A donor in a flat parabolic wire

The confinement has ω_x = 0.1. In effective atomic units and without spin, H = ½p² + 0.005x² − 1/r. Enclose E, the second level with even parity under x → −x and odd parity under y → −y, in the 2D continuum.

Bounds, including intermediate ones, are rounded outwards (lower ones down, upper ones up). Gaps and percentages come from the printed numbers.

Expanded, H = H₀ − 1/r with H₀ = ½p² + 0.005x². Its normal modes have Ω = 0.1 along x, and motion along y is free. So its spectrum in the sector starts at E₀ = 0.05.

Dropping the harmonic terms leaves the Coulomb level n = 5/2, so E ≥ −2/25. Giving 0.46p² to the attraction puts its level n = 5/2 at −0.08/0.92. Then H₀ − 0.46p² starts at 0.05·√0.08 ≥ 0.01414. Together, E ≥ −0.07282.

To prove E ≥ ε, show that H − ε has at most one negative eigenvalue. For a share t of the kinetic energy, write H − ε = [t(p² + λ²)/2 − 1/r] + W. The bracket is diagonal in the Sturmians, which are Coulomb functions with the common exponent λ and ⟨1/r⟩ = 1. Its entries are tλn − 1, with n = radial nodes + |m| + ½, so only the first few are negative. If W ≥ 0, then W ≥ WP(PWP)⁻¹PW for any projector P (Aronszajn), and with P on a few Sturmians that leaves a finite matrix. For one function φ, with w = ⟨s, Wφ⟩ on each Sturmian s, the determinant changes sign, so that one negative eigenvalue is lifted, if ⟨φ, Wφ⟩ + Σw²/(tλn − 1) < 0. Sturmians left out of a table have w = 0.

Take t = 0.94, λ = 0.4 and ε = −0.063. Then H₀ − 0.47p² starts at 0.05·√0.06 ≥ 0.012247. That is at least ε + tλ²/2 = 0.0122, so W ≥ 0. For the single Sturmian φ with n, abs(m) = 5/2, 1,
  Wφ = [0.06/r − 0.017 + 0.005x²]φ.
The table has each operator's element between s and φ at λ = 1. By scaling, w is their sum with the weights −0.017/0.4 = −0.0425 and 0.005/0.4³ = 0.078125, plus 0.06 for s = φ.
s (n, abs(m)) | overlap | x² | w | tλn − 1 | w²/(tλn − 1)
3/2, 1 | −√3/2 | −15√3/8 | −0.2169 | −0.436 | −0.1079
5/2, 1 | 5/2 | 75/8 | 0.6862 | −0.06 | −7.848
7/2, 1 | −√2 | −135√2/16 | −0.8721 | 0.316 | 2.407
7/2, 3 | 0 | −35√30/16 | −0.9360 | 0.316 | 2.772
9/2, 1 | 0 | 21√30/16 | 0.5616 | 0.692 | 0.4558
9/2, 3 | 0 | 13√210/16 | 0.9199 | 0.692 | 1.223
11/2, 1 | 0 | −3√5/4 | −0.1310 | 1.068 | 0.01607
11/2, 3 | 0 | −√210/4 | −0.2830 | 1.068 | 0.07499
The last column and ⟨φ, Wφ⟩ = 0.6862 add up to −0.32 < 0. That lifts one of the two negative eigenvalues, so E ≥ −0.063.

A mixture φ = Σ c·s does better, at t = 0.62, λ = 0.5 and ε = −0.0474. Then H₀ − 0.31p² starts at 0.05·√0.38 ≥ 0.030822. That covers ε + tλ²/2 = 0.0301. With ⟨X⟩ for ⟨s, Xφ⟩ at λ = 0.5,
  w = ⟨s, Wφ⟩ = 0.19·n·c − 0.0776⟨1⟩ + 0.005⟨x²⟩.
s (n, abs(m)) | c | ⟨1⟩ | ⟨x²⟩ | w | tλn − 1 | w²/(tλn − 1)
3/2, 1 | 10 | 4.019 | −121.7 | 1.930 | −0.535 | −6.962
5/2, 1 | 15 | 54.85 | 482.2 | 5.280 | −0.225 | −123.9
7/2, 1 | 1 | −35.426 | −631.52 | 0.2565 | 0.085 | 0.77
7/2, 3 | 3 | 21.000 | −214.18 | −0.7055 | 0.085 | 5.856
9/2, 1 | 0 | −3.873 | 267.8 | 1.640 | 0.395 | 6.809
9/2, 3 | 0 | −7.937 | 174.0 | 1.486 | 0.395 | 5.590
11/2, 1 | 0 | 0 | 55.42 | 0.2771 | 0.705 | 0.11
11/2, 3 | 0 | 0 | 188.56 | 0.9428 | 0.705 | 1.261
11/2, 5 | 0 | 0 | 585.7 | 2.929 | 0.705 | 12.17
13/2, 1 | 0 | 0 | −49.80 | −0.2490 | 1.015 | 0.061
13/2, 3 | 0 | 0 | −135.73 | −0.6787 | 1.015 | 0.45
13/2, 5 | 0 | 0 | −176.6 | −0.8830 | 1.015 | 0.77
Here Σ cw = 96.64 and the last column sums to −97.02. Their total is negative, so E ≥ −0.0474.

Now P takes all Sturmians with n ≤ N. The upper bound is Rayleigh–Ritz's in the same shells, with its own λ, and both are checked in interval arithmetic.
N | functions | λ | t | lower | upper | gap/binding | seconds, given λ
5/2 | 2 | 0.55 | 0.58 | −0.056 | 0.002 | 0.64 | 0.01
7/2 | 4 | 0.5 | 0.62 | −0.0471 | −0.031 | 0.18 | 0.01
11/2 | 9 | 0.6 | 0.446 | −0.0432 | −0.0393 | 0.043 | 0.02
15/2 | 16 | 0.6 | 0.44 | −0.04195 | −0.04088 | 0.012 | 0.01
21/2 | 30 | 0.6 | 0.437 | −0.041345 | −0.041187 | 0.0017 | 0.02
29/2 | 56 | 0.8 | 0.26 | −0.0412608 | −0.0412494 | 1.2e-4 | 0.02
41/2 | 110 | 0.8 | 0.26 | −0.04125272 | −0.041252544 | 1.9e-6 | 0.03
57/2 | 210 | 1 | 0.17 | −0.0412525824 | −0.0412525813 | 1.2e-8 | 0.08
The binding energy obeys 0.0912525813 ≤ E₀ − E ≤ 0.0912525824, and relative gaps use its lower end. The earlier lower bounds fall short of the best upper one by 42% (free atom), 35% (shared kinetic energy), 24% (one-function projection) and 6.7% (mixture). For a host like CdTe (mass 0.1, permittivity 10) the energy unit is 27.2 meV, so this level lies about 2.48 meV below E₀.

Perturbation theory from −2/25 adds 15/128 at first order, and −0.1727 (|m| = 1) and −0.5304 (|m| = 3) at second order. Its total, −0.666, is below the best lower bound by 685% of the binding energy.

Keeping only the lowest angular momenta, at N = 29/2 and the same λ, with t searched afresh:
max abs(m) | its weight in ψ at N = 57/2 (uncertified) | lower | upper
1 | 0.7698 | −0.069 | −0.006
3 | 0.1956 | −0.0481 | −0.0341
5 | 0.0294 | −0.0430 | −0.0397
7 | 0.0043 | −0.04170 | −0.04094
9 | 6.8e-4 | −0.04137 | −0.041187

The best Ritz function's moments (uncertified) are ⟨1/r⟩ ≈ 0.174, ⟨x²⟩ ≈ 4.57 and ⟨y²⟩ ≈ 72.8.

Other levels, bounded the same way:
sector | level | lower | upper | level − E ≥ | ≤
even in x, even in y | 1 | −1.999064 | −1.999063 | −1.957812 | −1.957810
odd in x, even in y | 1 | −0.187642 | −0.187635 | −0.146390 | −0.146382
odd in x, odd in y | 1 | −0.001266 | −0.001260 | 0.039986 | 0.039993
even in x, odd in y | 1 | −0.210121 | −0.210117 | −0.168869 | −0.168864

Varying a factor on the confining frequencies:
factor | E₀ | binding at least | at most
0.3 | 0.015 | 0.087342 | 0.087343
0.7 | 0.035 | 0.089878 | 0.089879
1 | 0.05 | 0.091252 | 0.091253
1.4 | 0.07 | 0.092866 | 0.092870